The Neumann gap of a polyomino of 20 squares

· · · · · · A ·
· · · · · · B C
· D E F · · G H
I J K L M N O ·
P Q R S · T · ·

With ∂ψ/∂n = 0 on the boundary of these 20 unit squares, the continuum −∇² has λ₁ = 0. Bound λ₂. Refine the bounds with high-order elements.

Bounds are rounded outwards (lower ones down, upper ones up). Widths come from the printed bounds.

Let m be the mean of ψ on a square. Over adjacent pairs, Σ(m − m′)² ≤ ∫|∇ψ|², and the variance within the squares is at most ∫|∇ψ|²/π². Adding the variances between and within them gives 1/λ₂ ≤ 1/a + 1/π², where a is the gap of the squares' graph Laplacian.

Dropping CH, DJ, EK, PQ, QR and RS leaves a tree. Join every pair of squares by its path. By Cauchy–Schwarz, 20/a is at most the largest total length of the paths through one link.

link | smaller side | sizes | each side's summed distances to it | total length
LM | ABCGHMNOT | 9, 11 | 26, 22 | 9×11 + 11×26 + 9×22 = 583
MN | ABCGHNOT | 8, 12 | 18, 33 | 8×12 + 12×18 + 8×33 = 576
NO | ABCGHO | 6, 14 | 11, 46 | 6×14 + 14×11 + 6×46 = 514
GO | ABCGH | 5, 15 | 6, 60 | 5×15 + 15×6 + 5×60 = 465
KL | IJKPQR | 6, 14 | 9, 42 | 6×14 + 14×9 + 6×42 = 462
JK | IJPQ | 4, 16 | 4, 57 | 4×16 + 16×4 + 4×57 = 356
BG | ABC | 3, 17 | 2, 76 | 3×17 + 17×2 + 3×76 = 313
FL | DEF | 3, 17 | 3, 51 | 3×17 + 17×3 + 3×51 = 255
IJ | IP | 2, 18 | 1, 74 | 2×18 + 18×1 + 2×74 = 202
EF | DE | 2, 18 | 1, 68 | 2×18 + 18×1 + 2×68 = 190
AB | A | 1, 19 | 0, 94 | 19 + 94 = 113
BC | C | 1, 19 | 0, 94 | 19 + 94 = 113
IP | P | 1, 19 | 0, 92 | 19 + 92 = 111
DE | D | 1, 19 | 0, 86 | 19 + 86 = 105
GH | H | 1, 19 | 0, 80 | 19 + 80 = 99
JQ | Q | 1, 19 | 0, 76 | 19 + 76 = 95
KR | R | 1, 19 | 0, 64 | 19 + 64 = 83
NT | T | 1, 19 | 0, 62 | 19 + 62 = 81
LS | S | 1, 19 | 0, 56 | 19 + 56 = 75

So a ≥ 20/583 and λ₂ ≥ 0.0341. The full Laplacian has the diagonal (1, 3, 2, 2, 3, 2, 3, 2, 2, 4, 4, 4, 2, 3, 2, 2, 3, 3, 2, 1). With 0.0559 taken off it, the pivots are 0.944, 1.88, 1.41, 1.94, 2.43, 1.53, 2.21, 0.383, 1.94, 2.78, 2.84, 2.66, 1.57, 2.31, 0.051, 1.30, 1.27, 0.942, −1.68, 0.0083. Only S's is negative, so a > 0.0559 and λ₂ ≥ 0.0555. From above, try a bilinear ψ with these corner values:

  ·   ·   ·   ·   ·   ·  24  24   ·
  ·   ·   ·   ·   ·   ·  23  23  22
  · −14 −13 −11 −10   ·  21  21  21
−15 −14 −13 −11  −6   3  14  18  21
−15 −15 −13 −11  −7   5  10  14   ·
−15 −15 −13 −11 −10   8   7   ·   ·

Summed from A to T, ∫|∇ψ|² = (6 + 24 + 16 + 6 + 24 + 94 + 190 + 36 + 4 + 16 + 24 + 124 + 672 + 426 + 192 + 0 + 24 + 24 + 60 + 60)/6 = 337, ∫ψ² = (19884 + 17436 + 17038 + 6564 + 5196 + 3292 + 12412 + 14778 + 7834 + 6814 + 5196 + 2818 + 390 + 2508 + 7152 + 8100 + 7068 + 5196 + 3450 + 2046)/36 = 12931/3 and ∫ψ = −3/4. Without its mean, ψ gives λ₂ ≤ 0.0782. On triangles of diameter h, Crouzeix–Raviart elements with Liu's correction, and conforming linear ones, give these lower and upper bounds:

h | edges | lower | upper | width/upper | time
1 | 135 | 0.0612 | 0.0793 | 23% | 7 ms
1/2 | 510 | 0.0659 | 0.0733 | 10% | 10 ms
1/4 | 1980 | 0.0680 | 0.0710 | 4.2% | 30 ms
1/8 | 7800 | 0.0688 | 0.0701 | 1.9% | 0.3 s (also bounding λ₃ to λ₆)

The finest mesh also proves λ₃ ≥ ρ = 0.406. For a normalized trial state u of energy Λ < ρ and a field σ with div σ = −Λu and σ·n = 0 on the walls, let η² = ∫|σ − ∇u|². Lehmann–Goerisch gives 1/λ₂ ≤ 1/Λ + ρη²/(Λ²(ρ − Λ)).

degree | triangles | η² | lower | upper Λ | width/upper | time
2 | 80 | 0.0024 | 0.0683 | 0.07113 | 4.0% | 10 ms
3 | 272, graded | 3.0×10⁻⁵ | 0.069447 | 0.069484 | 0.053% | 30 ms
4 | 464, graded | 8.0×10⁻⁷ | 0.06946150 | 0.069462472 | 0.0014% | 70 ms